A lower bound on the ³P energy of Ba⁵⁰⁺ from three moments of the distance between electrons

In Ba⁵⁰⁺, N = 6 electrons move around a fixed nucleus of charge Z = 56. In atomic units their nonrelativistic Hamiltonian is H = Σ h_i + Σ 1/r_ij, with h = −½∇² − Z/r and the second sum over the 15 pairs. We bound E, the lowest energy with total spin S = 1, orbital angular momentum L = 1 and even parity, in the continuum and not just in a basis set. H conserves those and the z components of S and L, so we fix them all. States and levels of H always mean those of this sector. Working is shown rounded, but the final bounds have been verified in interval arithmetic from the exact integrals. Bounds on E are rounded outwards, and the windows between them come from the printed numbers. Some other working uses unrounded values, so its last digits may not match, and a number printed as zero may only be small.

Shells and pairs
The levels of h are −Z²/2n², which is −1568 for the K shell (1s) and −392 for the L shell (2s and 2p). Call everything orthogonal to them external, or X. There h ≥ −Z²/18 = −174.2. The lowest occupation of the shells is K²L⁴, with a one-electron energy of −(3/2)Z² = −4704. It has two ³P terms, from the configurations A = 1s² 2s² 2p² and B = 1s² 2p⁴.

The mean of any function of r₁₂ in a pair state is a combination of the direct and exchange radial integrals F^k and G^k of its k-th Legendre component. For Z = 1 these are:
integral | r₁₂ | 1/r₁₂ | 1/r₁₂²
F⁰(1s,1s) | 35/16 | 5/8 | 2/3
F⁰(1s,2s) | 1007/162 | 17/81 | 0.09007
G⁰(1s,2s) | −896/19683 | 16/729 | 512/10935
F⁰(1s,2p) | 2549/486 | 59/243 | 0.08833
G¹(1s,2p) | −896/2187 | 112/2187 | 256/3645
F⁰(2s,2s) | 2167/256 | 77/512 | 4/105
F⁰(2s,2p) | 2001/256 | 83/512 | 17/420
G¹(2s,2p) | −837/256 | 45/512 | 3/56
F⁰(2p,2p) | 1815/256 | 93/512 | 11/210
F²(2p,2p) | −165/256 | 45/512 | 2/21

They scale as 1/Z, Z and Z². Here are the pair states at Z = 56, with the mean number of pairs that the ³P terms have in each.
pair | number in A | number in B | integrals | ⟨r₁₂⟩ | ⟨1/r₁₂⟩ | ⟨1/r₁₂²⟩
1s² ¹S | 1 | 1 | F⁰ | 0.03906 | 35.00 | 2091
1s2s ¹S | 1 | 0 | F⁰ + G⁰ | 0.1102 | 12.98 | 429.3
1s2s ³S | 3 | 0 | F⁰ − G⁰ | 0.1118 | 10.52 | 135.6
1s2p ¹P° | 1 | 2 | F⁰ + (1/3)G¹ | 0.09122 | 14.55 | 350.4
1s2p ³P° | 3 | 6 | F⁰ − (1/3)G¹ | 0.09610 | 12.64 | 203.6
2s² ¹S | 1 | 0 | F⁰ | 0.1512 | 8.422 | 119.5
2s2p ¹P° | 1 | 0 | F⁰ + (1/3)G¹ | 0.1201 | 10.72 | 182.9
2s2p ³P° | 3 | 0 | F⁰ − (1/3)G¹ | 0.1590 | 7.438 | 70.93
2p² ¹S | 0 | 1/3 | F⁰ + (2/5)F² | 0.1220 | 12.14 | 283.7
2p² ³P | 1 | 4 | F⁰ − (1/5)F² | 0.1289 | 9.188 | 104.5
2p² ¹D | 0 | 5/3 | F⁰ + (1/25)F² | 0.1261 | 10.37 | 176.2
The pairs 2s² ¹S and 2p² ¹S have the same symmetry. The element between them, −G¹(2s,2p)/√3, is 0.03371 for r₁₂, −2.842 for 1/r₁₂ and −96.99 for 1/r₁₂². That is all that connects A and B, with a factor √3/3.

The upper bound
Summed over the pairs, the repulsion is 35.00 + 12.98 + 3·10.52 + 14.55 + 3·12.64 + 8.422 + 10.72 + 3·7.438 + 9.188 = 182.7 in A, likewise 198.0 in B, and −1.6 between them. The lower eigenvalue of that matrix is 182.5, so the hydrogenic state has the energy −4521.5. With Z − q in place of Z in its orbitals, it has −(3/2)(Z² − q²) + 3.259(Z − q). That is least at q = 1.09, and gives E ≤ −4523.2. Hydrogenic orbitals with the separate charges 55.7 for 1s, 54.4 for 2s and 53.5 for 2p, made orthogonal in order of n, give E ≤ −4524.1 from A alone.

A first lower bound
Bazley's inequality says that 1/r₁₂ ≥ Π(Π r₁₂ Π)⁻¹Π for any projector Π on pair states. For each pair we may choose Π according to where the other electrons are, since that commutes with everything that acts on the pair. Take Π to project on the KK, KL or LL pair states, whichever makes the number of K electrons 2. The resulting Hamiltonian conserves the occupation of the shells. With two K electrons, each pair within the K and L shells keeps a repulsion of 1/⟨r₁₂⟩. The exception is 2s² ¹S with 2p² ¹S, whose 2 × 2 matrix has to be inverted. That gives them 7.050 and 8.735, with −1.948 between them. All other pairs keep nothing.

In K²L⁴ the repulsion kept is 25.60 + 9.075 + 3·8.943 + 10.96 + 3·10.41 + 7.050 + 8.325 + 3·6.288 + 7.758 = 145.7 in A, likewise 157.1 in B, and −1.1 between them. The lower eigenvalue of that matrix is 145.6, which gives an energy of −4558.4. In K²L³X, the K and L electrons must have spin 1/2 or 3/2. Of such terms, 1s² 2s² 2p with 1s² 2p³ ²P° keeps the least repulsion, 25.60 + 9.075 + 3·8.943 + (1/2)·10.96 + (3/2)·10.41 + 7.050 + (1/2)·8.325 + (3/2)·6.288 = 103.2 in 1s² 2s² 2p, likewise 112.9 in 1s² 2p³, and −1.6 between them. The lower eigenvalue of that matrix is 103.0. In the same way, each other occupation that occurs in the sector has a floor under its energy.
occupation | one-electron energy ≥ | lowest term | repulsion kept | floor
K²L³X | −4486.2 | 1s² 2s² 2p with 1s² 2p³ ²P° | 103.0 | −4383.2
K²L²X² | −4268.4 | 1s² 2s² with 1s² 2p² ¹S | 68.1 | −4200.3
KL⁵ | −3528.0 | – | 0 | −3528.0
KL⁴X | −3310.2 | – | 0 | −3310.2
KL³X² | −3092.4 | – | 0 | −3092.4
L⁶ | −2352.0 | – | 0 | −2352.0
L⁵X | −2134.2 | – | 0 | −2134.2
L⁴X² | −1916.4 | – | 0 | −1916.4
Of the remaining occupations that symmetry doesn't rule out, K²LX³ has the lowest floor, −4007.1.
Every floor is higher, so E ≥ −4558.5.

Spending the spare energy
The other occupations have energy to spare, and we can trade it for more repulsion in the lowest one. Write V = 1/r₁₂, W = Π(Π r₁₂ Π)⁻¹Π and Q = 1 − Π. Bazley's inequality loses Δ = ΠVΠ − W. For any operator Y, expanding (1 − r₁₂Y)†V(1 − r₁₂Y) ≥ 0 gives V ≥ Y + Y† − Y†r₁₂Y. With Y = (1 − τ)W + τVΠ, that is V ≥ ΠVΠ − (1 − τ)²Δ + τ(QVΠ + ΠVQ). The last term takes the pair out of Π, and we remove it by completing a square with any κ > 0:
V ≥ ΠVΠ − (1 − τ)²Δ − τ²σ²/κ − κQ, where σ² = ΠV²Π − (ΠVΠ)².
The best τ is Δκ/(Δκ + σ²), which recovers τΔ. In return, a pair that is outside Π now attracts with strength κ. We use this only where the other electrons' shells are those of K²L⁴ less a pair in Π, with its own κ and τ for KK, KL and LL pairs, and keep Bazley's inequality elsewhere.

For example, 1s2p ³P° has Δ = 12.64 − 1/0.09610 = 2.23 and σ² = 203.6 − 12.64² = 43.8. For small κ a class of pairs recovers about κΔ²/σ². Summed over the pairs:
pairs | Δ | σ² | Δ²/σ² in A
KK | 9.40 | 866 | 0.10
KL | 18.9 in A, 20.6 in B | 605 in A, 540 in B | 0.59
LL | 8.64 in A, 10.9 in B, −0.516 between | 175 in A, 238 in B, −22.3 between | 0.43

Each other occupation pays for every pair whose removal leaves the same shells as removing a pair from K²L⁴. Its spare energy, the height of its floor above −4558.4, has to cover both that payment and the gain in the bound.
occupation | spare energy | payment
K²L³X | 175.2 | 2κ_KL + 3κ_LL
K²L²X² | 358.1 | κ_LL
KL⁵ | 1030 | 5κ_KK + 10κ_KL
KL⁴X | 1248 | κ_KK + 4κ_KL
KL³X² | 1466 | κ_KL
L⁶ | 2206 | 15κ_KK
L⁵X | 2424 | 5κ_KK
L⁴X² | 2642 | κ_KK

The occupation with the least to spare for each payment is K²L³X. A unit of its spare energy buys at first 0.59/2 = 0.30 from KL pairs or 0.43/3 = 0.14 from LL pairs. It pays nothing for KK pairs, so only the other occupations limit κ_KK. We optimize the prices in several forms, to two digits, and note which occupation has the least left over.
form | κ_KK | κ_KL | κ_LL | least left over | gain
all equal | 31 | 31 | 31 | K²L³X | 16.9
only KK pairs | 140 | 0 | 0 | L⁶ | 5.7
only KK and KL pairs | 72 | 65 | 0 | KL⁵ | 16.8
only KK and LL pairs | 140 | 0 | 54 | K²L³X | 11.9
all free | 110 | 44 | 22 | K²L³X | 20.6

The proof
KK pairs: σ²/κ is 866/110 = 7.87, so take τ = 0.54 ≈ 9.40/(9.40 + 7.87). The loss is 0.46²·9.40 + 0.54²·7.87 = 4.28.
KL pairs: σ²/κ is 605/44 = 13.8, so take τ = 0.58 ≈ 18.9/(18.9 + 13.8). The loss is 0.42²·18.9 + 0.58²·13.8 = 7.97 in A, 7.76 in B.
LL pairs: σ²/κ is 175/22 = 7.98, so take τ = 0.52 ≈ 8.64/(8.64 + 7.98). The loss is 0.48²·8.64 + 0.52²·7.98 = 4.15 in A, 5.44 in B, −0.393 between.
So K²L⁴ keeps a repulsion of 166.3 in A, 180.5 in B and −1.2 between them, with the lower eigenvalue 166.2, for an energy of −4537.8. After paying, the lowest other floors are −4383.2 − 2·44 − 3·22 = −4537.2 for K²L³X, −3528.0 − 5·110 − 10·44 = −4518.0 for KL⁵ and −4200.3 − 22 = −4222.3 for K²L²X².

Result
−4537.9 ≤ E ≤ −4524.1. The window of 13.8 is 7.6% of the hydrogenic state's repulsion, where Bazley's inequality alone left 34.4.